Testing a 2-RDM bound against second-order perturbation theory: two N–H σ bonds and one lone pair of ammonia oxide with its N–H5 bond stretched to 1.70 Å

Ammonia oxide (H₃NO, SMILES [NH3+][O-]), with its N–H5 bond stretched from 1.04 to 1.70 Å. Bond lengths in Å: N–H3 1.04. We keep 6 electrons in 5 localized RHF/6-31G* orbitals, and freeze the other 12. Filled in the mean field: 1 = σ(N–H3), 2 = σ(N–H5), 3 = p(O). Empty: 4 = σ*(N–H3), 5 = σ*(N–H5).

H = Σ h_pq E_pq + ½ Σ (pq|rs)(E_pq E_rs − δ_qr E_ps), where E_pq = a_p†a_q + b_p†b_q, and a and b annihilate up and down electrons. Our bounds are for this finite model, defined by these rounded integrals, with h_pq = h_qp, (pq|rs) = (qp|rs) = (rs|pq) and all others zero. Repulsion integrals under 4 were replaced by their mean field. All energies are in millihartree.
h11 = −3157, h22 = −2512, h33 = −2364, h44 = −2052, h55 = −2146, h12 = −94, h13 = −64, h14 = −320, h15 = −27, h24 = −11, h25 = −445, h34 = −13, h45 = −10
(11|11) = 786, (11|22) = 439, (11|33) = 308, (11|44) = 675, (11|55) = 405, (22|22) = 543, (22|33) = 281, (22|44) = 396, (22|55) = 502, (33|33) = 758, (33|44) = 296, (33|55) = 317, (44|44) = 652, (44|55) = 369, (55|55) = 513
(12|12) = 28, (14|14) = 168, (15|15) = 22, (24|24) = 18, (25|25) = 164, (34|34) = 8, (35|35) = 5, (45|45) = 15
(11|13) = −12, (11|14) = 66, (11|24) = 25, (11|25) = 150, (11|34) = 26, (22|12) = 33, (22|14) = 93, (22|15) = 23, (22|24) = −5, (22|25) = 53, (22|34) = 9, (33|12) = −4, (33|13) = 12, (33|14) = 40, (33|15) = −6, (33|24) = −8, (33|25) = 58, (33|34) = −45, (33|45) = −15, (44|12) = −10, (44|13) = −12, (44|14) = 6, (44|15) = −6, (44|24) = 22, (44|25) = 130, (44|34) = 28, (44|45) = −5, (55|12) = 21, (55|13) = 4, (55|14) = 90, (55|15) = 15, (55|24) = −8, (55|25) = 11
(12|14) = 18, (12|15) = 24, (12|24) = 12, (12|25) = 7, (12|45) = 15, (13|14) = 11, (14|15) = 7, (14|24) = −16, (14|25) = 59, (14|34) = −8, (14|45) = −8, (15|24) = 12, (15|45) = 15, (24|45) = 14, (25|34) = 4, (25|45) = −8

To see why a bound on the energy E of the lowest singlet is loose, we weaken the correlation. Let F = Σ ε_p n_p, where ε is the diagonal of the Fock matrix, and replace H by F + λ(H − F). Does the bound get the energy right to second order in λ, and which conditions make it do so? The variational 2-RDM (two-electron reduced density matrix) lower bound, or bootstrap, is a semidefinite program. Its unknowns are the one- and two-body moments (expectation values), and it minimizes ⟨H⟩ under conditions that the true state meets. The moments that it finds, the minimizer, need not be those of any state. They can be taken real, and averaged over spin rotations. We start with the sum rules ⟨N⟩ = 6, ⟨E_pq N⟩ = 6⟨E_pq⟩ and ⟨S²⟩ = 0, and with ⟨O†O⟩ ≥ 0 for every O that removes two electrons (the P condition), adds two (Q) or moves one (G). At each step we try further conditions, shortlist them by their results, and from that list keep the cheapest that gains at least half as much as the best, as λ → 0 when we aim at weak coupling and otherwise at λ = 1.

For orbital 1, say, α1 = a1†a1, β1 = b1†b1, α1′ = 1 − α1, n1 = E11, m1 = 2 − n1, S1 is its spin, and s1 and d1 project on single and double occupation. A configuration lists the number of electrons in each orbital. The upper bound comes from a trial state, here the lowest singlet eigenvector, at −9980.150. Its main configurations, with their weights rounded down, are 22200 94.3%, 20202 4.4%, 02220 0.75%, 11211 0.27%, 21201 0.04%, 00222 0.04%. Numbers are computed in floating point unless they are called proved. Proved bounds are rounded outwards. Unproved energies and gains can be off by 1 in their last digit, as we round them so that they add up. Working uses the printed numbers, an expectation value given without working uses the unrounded moments, and a 0 may be a small number rounded.

The ε_p = h_pp + Σ_i [2(pp|ii) − (pi|pi)], summed over filled i, are −905, −557, −428, 488 and 111. The mean-field determinant has ⟨H⟩ = −9923.
Second-order perturbation theory lowers the energy by λ² times the sum over excitations of a squared matrix element divided by the rise in F. That is 164²/1336 ≈ 20.13 for 22→55, 168²/2786 ≈ 10.13 for 11→44, 4(59² − 59·12 + 12²)/2061 ≈ 5.66 for 12→45, 22²/2032 ≈ 0.24 for 11→55, 2·16²/2438 ≈ 0.21 for 12→44, 18²/2090 ≈ 0.16 for 22→44, 2·8²/2309 ≈ 0.06 for 13→44 and 0.14 for the rest, which add up to 36.73.

At λ = 1, ½ and ¼, the lowest singlet's energy less the determinant's, divided by λ², is −57.150, −44.503 and −40.200. The gaps that P, Q and G leave, divided by λ², are 1.416, 0.955 and 0.810. Their limit as λ → 0 comes from another semidefinite program, for the first- and second-order changes in the moments, and is 0.710. It isn't zero, so P, Q and G get even the second-order energy wrong.

Step 1. We aim at weak coupling, and look at λ = ¼, with the lowest eigenvector there as the trial state. We show a few of the moments, rounded, in units of 10⁻⁵. We mostly pick ones that differ a lot from the trial state's, or that a test below depends on.
moment | meaning | trial state | minimizer
m1m2 | holes in σ(N–H3) times holes in σ(N–H5) | 19 | 57
m1n5 | holes in σ(N–H3) times electrons in σ*(N–H5) | 21 | 58
m2n5 | holes in σ(N–H5) times electrons in σ*(N–H5) | 492 | 505
n4n5 | electrons in σ*(N–H3) times electrons in σ*(N–H5) | 18 | 58
E41² | a pair from σ(N–H3) to σ*(N–H3) | −3270 | −3400
E52² | a pair from σ(N–H5) to σ*(N–H5) | −6876 | −6962
E51E24 | electrons from σ(N–H3) to σ*(N–H5) and from σ*(N–H3) to σ(N–H5) | −4 | −15
Against the trial state, the minimizer changes the terms of H that move no electrons by +0.052. Among the others, it saves most on moving a pair from σ(N–H3) to σ*(N–H3) (−0.055), then a pair from σ(N–H5) to σ*(N–H5) (−0.035).
With K = n4 + n5 electrons excited, ⟨K(K − 1)⟩/⟨K⟩ would be 1 for double excitations alone. It is 1.00 in the trial state and 1.25 in the minimizer, whose excitations come in larger bunches.

To leading order, a double excitation's probability is the square of its amplitude, the moment that moves two electrons from given filled to given empty spin orbitals. So the sum of those squares, divided by half the number of excited electrons, should be at most 1 to that order. It is 0.998 in the trial state and 1.018 in the minimizer, which gets more amplitude than it pays for in excited electrons.

To find the numbered tests, we scan thousands of simple inequalities at the minimizer, and pick a few that it breaks, favouring short ones with a large estimated gain.

Erdahl's T1 condition is ⟨O†O + OO†⟩ ≥ 0 for any sum O of products of three annihilators. The three-body terms cancel.
(1) This tests the amplitude for moving two electrons from σ(N–H3) and σ*(N–H3) to σ(N–H5) and σ*(N–H5) with the T1 operators u = a1a4b5, v = a2a5b5 and w = a1b4a5, writing (u,v) for ⟨u†v + vu†⟩.
(u,u) = ⟨α1α4β5 + α1′α4′β5′⟩ = ⟨α1′ − α1′α4 − α1′β5 + α4β5⟩ = 38 − 38 − 17 + 17 = 0
(v,v) = ⟨α2α5β5 + α2′α5′β5′⟩ = ⟨α2′ − α2′α5 − α2′β5 + α5β5⟩ = 130 − 130 − 122 + 123 = 1
(w,w) = ⟨α1β4α5 + α1′β4′α5′⟩ = ⟨α1′ − α1′β4 − α1′α5 + β4α5⟩ = 38 − 30 − 12 + 17 = 13
(u,v) = ⟨a2†a5†a4a1⟩ = 0
(u,w) = ⟨−a4†b5†b4a5⟩ = −5
(v,w) = ⟨−a2†b5†b4a1⟩ = 7
For O = 2u − 2v + w, (O,O) = 4(0) + 4(1) + 13 − 8(0) + 4(−5) − 4(7) = −31, which is impossible. The trial state gives 1.9.

T2 is like T1, but for products of a creator followed by two annihilators.
(2) This tests the amplitude for moving a pair from σ(N–H3) to σ(N–H5) with the T2 operators u = b1†a1a4, v = b1†a2a5 and w = b2†a1a5.
(u,u) = ⟨α1β1′α4 + α1′β1α4′⟩ = ⟨α1′ − α1′β1′ − α1′α4 + β1′α4⟩ = 38 − 30 − 38 + 30 = 0
(v,v) = ⟨β1′α2α5 + β1α2′α5′⟩ = ⟨α2′ − β1′α2′ + β1′α5 − α2′α5⟩ = 130 − 17 + 17 − 130 = 0
(w,w) = ⟨α1β2′α5 + α1′β2α5′⟩ = ⟨α1′ − α1′β2′ − α1′α5 + β2′α5⟩ = 38 − 17 − 12 + 122 = 131
(u,v) = ⟨a2†a5†a4a1⟩ = 0
(u,w) = ⟨−a5†b1†b2a4⟩ = 14
(v,w) = ⟨−a2†b2†b1a1⟩ = −17
For O = 7u − 6v − w, (O,O) = 49(0) + 36(0) + 131 − 84(0) − 14(14) + 12(−17) = −269, which is impossible. The trial state gives 26.

T2′ extends T2 by letting each of its two squares add its own single annihilators, on any of the same orbitals, to O. Braces limit O to some orbitals. Three sets in braces give the orbitals for each of O's three factors. Doublet or quartet limits O to that spin. We can ask that a few orbitals have a positive reduced density matrix, with only the electron numbers and spins that the other orbitals can complete. Its higher moments are new unknowns, shared with any other condition on those orbitals.
A condition's cost is its number of Lagrange multipliers: one for an equation or inequality, and r(r + 1)/2 for each spin block with r rows, which makes 1000 for P, Q and G.
Several candidates are chosen in advance, with each factor on all the filled or all the empty orbitals. They include two blocks of T2′ that we already expect, together, to get the second order right. To search for good orbitals for another condition, we estimate the gains of many choices at the λ that we look at, solve with up to three of the most promising, and list the best at that λ. Other candidates may just take the orbitals of a numbered test. In all we solve with 18 conditions, and list 13.
condition | cost | gap/λ² at 1 | at ½ | at ¼ | as λ → 0
(2) alone | 1 | 1.177 | 0.457 | 0.314 | 0.278
quartet T1 | 55 | 1.416 | 0.955 | 0.810 | 0.710
quartet T2 on {1,2}†{1,4,5}{2,4,5} | 78 | 1.024 | 0.297 | 0.181 | 0.168
T1 on {1,2,3}{4,5}{4,5} | 84 | 1.084 | 0.419 | 0.266 | 0.219
(1) for every choice of orbitals | 120 | 1.345 | 0.780 | 0.644 | 0.567
T2 on {4,5}†{1,2,3}{1,2,3} | 192 | 1.416 | 0.955 | 0.810 | 0.710
T2′ on {1,2,3}†{4,5}{4,5} | 259 | 0.975 | 0.395 | 0.227 | 0.128
T2 on {4,5}†{1,2,3}{4,5} | 378 | 0.970 | 0.350 | 0.204 | 0.154
T2 on {1,2,4} | 423 | 1.185 | 0.640 | 0.510 | 0.433
T2′ on {4,5}†{1,2,3}{1,2,3} | 427 | 1.240 | 0.530 | 0.343 | 0.251
density matrix of {1,2,4,5} | 475 | 0.047 | 0.014 | 0.005 | 0.000
T2′ on {1,4,5}†{1,2}{2,4} | 480 | 0.988 | 0.435 | 0.331 | 0.284
T2′ on {1,2,3}†{4,5}{4,5} plus T2′ on {4,5}†{1,2,3}{1,2,3} | 686 | 0.918 | 0.293 | 0.124 | 0.000
The cheapest that gets the second order right, to these digits, is the density matrix of {1,2,4,5}. We keep (2) alone.

Step 2. We aim at weak coupling, and look at λ = ¼, with the lowest eigenvector there as the trial state. The unit is now 10⁻⁶.
moment | meaning | trial state | minimizer
d4 | σ*(N–H3) doubly occupied | 283 | 303
m2n4 | holes in σ(N–H5) times electrons in σ*(N–H3) | 216 | 395
n4n5 | electrons in σ*(N–H3) times electrons in σ*(N–H5) | 183 | 349
S1·S4 | spin correlation of σ(N–H3) and σ*(N–H3) | −124 | −123
E42² | a pair from σ(N–H5) to σ*(N–H3) | −4438 | −10120

The ratio of squared amplitudes to excited pairs is now 1.012.

(3) X = α1′ + β4 − α4 takes integer values, so X(X − 1) ≥ 0.
⟨½X(X − 1)⟩ = ⟨α4 − α1′α4 + α1′β4 − α4β4⟩ = 376 − 358 + 276 − 303 = −9, which is impossible. The trial state gives 7.7.

(4) W = 5 S1·S4 − 3 S2·S4 vanishes unless σ*(N–H3) has an unpaired electron. If only orbital 1 has one too, W ≥ −15/4, and if only 2 has, W ≥ −¾. If both have, W is ½ in the quartet and −4 or 3 in the doublets. So W ≥ −4 s4.
⟨4 s4 + 5 S1·S4 − 3 S2·S4⟩ = 4(146) + 5(−123) − 3(44) = −163, which is impossible. The trial state gives 14.6.

We solve with 12 conditions, and list 9.
condition | cost | gap/λ² at 1 | at ½ | at ¼ | as λ → 0
density matrix of {1,4} | 15 | 1.177 | 0.445 | 0.283 | 0.252
T1 on {1,2,3}{4,5}{4,5} | 84 | 1.027 | 0.324 | 0.201 | 0.185
density matrix of {1,2,4} | 91 | 1.015 | 0.300 | 0.193 | 0.170
T1 on {1,2,3}{1,2,3}{4,5} | 192 | 0.895 | 0.296 | 0.180 | 0.160
density matrices of {1,2,4}, {1,2,5}, {1,3,4} and {1,4,5} | 364 | 0.798 | 0.129 | 0.033 | 0.008
T2 on {4,5}†{1,2,3}{4,5} | 378 | 0.923 | 0.292 | 0.165 | 0.120
T2′ on {1,2,3}†{4,5}{4,5} plus T2′ on {4,5}†{1,2,3}{1,2,3} | 686 | 0.880 | 0.218 | 0.077 | 0.000
T2′ on {4,5}†{2,4}{1,2,3,5} | 925 | 0.838 | 0.245 | 0.155 | 0.137
T2′ on {2,4,5}†{1,2}{2,4,5} | 981 | 0.632 | 0.190 | 0.126 | 0.113
The cheapest that gets the second order right, to these digits, is T2′ on {1,2,3}†{4,5}{4,5} plus T2′ on {4,5}†{1,2,3}{1,2,3}. We keep the density matrices of {1,2,4}, {1,2,5}, {1,3,4} and {1,4,5}.

Step 3. We aim at full strength, and look at λ = 1. The unit is now 10⁻⁴.
moment | meaning | trial state | minimizer
m1m2 | holes in σ(N–H3) times holes in σ(N–H5) | 50 | 76
m1n5 | holes in σ(N–H3) times electrons in σ*(N–H5) | 54 | 86
n4n5 | electrons in σ*(N–H3) times electrons in σ*(N–H5) | 47 | 83
E51E24 | electrons from σ(N–H3) to σ*(N–H5) and from σ*(N–H3) to σ(N–H5) | −3 | −15
E51E42 | electrons from σ(N–H3) to σ*(N–H5) and from σ(N–H5) to σ*(N–H3) | 24 | −60
Against the trial state, the minimizer changes the terms of H that move no electrons by +1.64. Among the others, it saves most on moving two electrons from σ(N–H3) and σ(N–H5) to σ*(N–H3) and σ*(N–H5) (−0.98), then a pair from σ(N–H3) to σ*(N–H3) (−0.55), then a pair from σ(N–H5) to σ*(N–H5) (−0.52).

(5) This tests the amplitude for moving two electrons from σ(N–H3) and σ*(N–H3) to σ(N–H5) and σ*(N–H5) with the T2 operators u = b2†a1a4 and v = b4†a4a5.
(u,u) = ⟨α1β2′α4 + α1′β2α4′⟩ = ⟨α1′ − α1′β2′ − α1′α4 + β2′α4⟩ = 103 − 24 − 99 + 23 = 3
(v,v) = ⟨α4β4′α5 + α4′β4α5′⟩ = ⟨β4 − α4β4 + α4α5 − β4α5⟩ = 106 − 91 + 17 − 25 = 7
(u,v) = ⟨a5†b2†b4a1⟩ = −9
For O = 3u + 2v, (O,O) = 9(3) + 4(7) + 12(−9) = −53, which is impossible. The trial state gives 12.9. Mixing in 53/65.9 ≈ 80% of the trial state would repair it, so alone it can close at most that much of the gap.

We solve with 8 conditions, and list 7.
condition | cost | gap/λ² at 1 | at ½ | at ¼ | as λ → 0
(5) alone | 1 | 0.766 | 0.127 | 0.033 | 0.008
T1 on {1,2,3}{4,5}{4,5} | 84 | 0.631 | 0.114 | 0.032 | 0.008
T1 on {1,2,3}{1,2,3}{4,5} | 192 | 0.687 | 0.117 | 0.032 | 0.008
density matrix of {1,2,4,5} | 475 | 0.040 | 0.011 | 0.003 | 0.000
T2 on {1,2,3}†{1,2,3}{4,5} | 837 | 0.680 | 0.117 | 0.031 | 0.006
all of T1 | 875 | 0.147 | 0.040 | 0.010 | 0.000
doublet T2 on {1,2,4,5}†{1,2,4}{1,4,5} | 1596 | 0.243 | 0.071 | 0.023 | 0.005
The cheapest that gets the second order right, to these digits, is the density matrix of {1,2,4,5}. We keep the density matrix of {1,2,4,5}.

At λ = 1 the gap is now 0.040, and the error in the second-order energy has gone from 0.710 to 0.000. Leaving out each addition in turn would lose 0.000, 0.007 and 0.758 at λ = 1. For comparison, P, Q and G would leave 0.160 with all of T1 at a cost of 875, or 0.004 with all of T2′ at a cost of 10455.

For the conditions that we kept, the Lagrange multipliers write H as a constant plus terms with nonnegative expectation values (a sum-of-squares certificate, too long to print). Rounding them and the trial state, checking in exact arithmetic and rounding the result outwards proves −9980.190 ≤ E ≤ −9980.149.
Evaluating the certificate in the trial state shows where the remaining gap is, rounded so as to add up: 0.003 in P, 0.007 in Q, 0.010 in G, 0.005 in the density matrices of {1,2,4}, {1,2,5}, {1,3,4} and {1,4,5} and 0.015 in the density matrix of {1,2,4,5}. The other condition has under 0.001.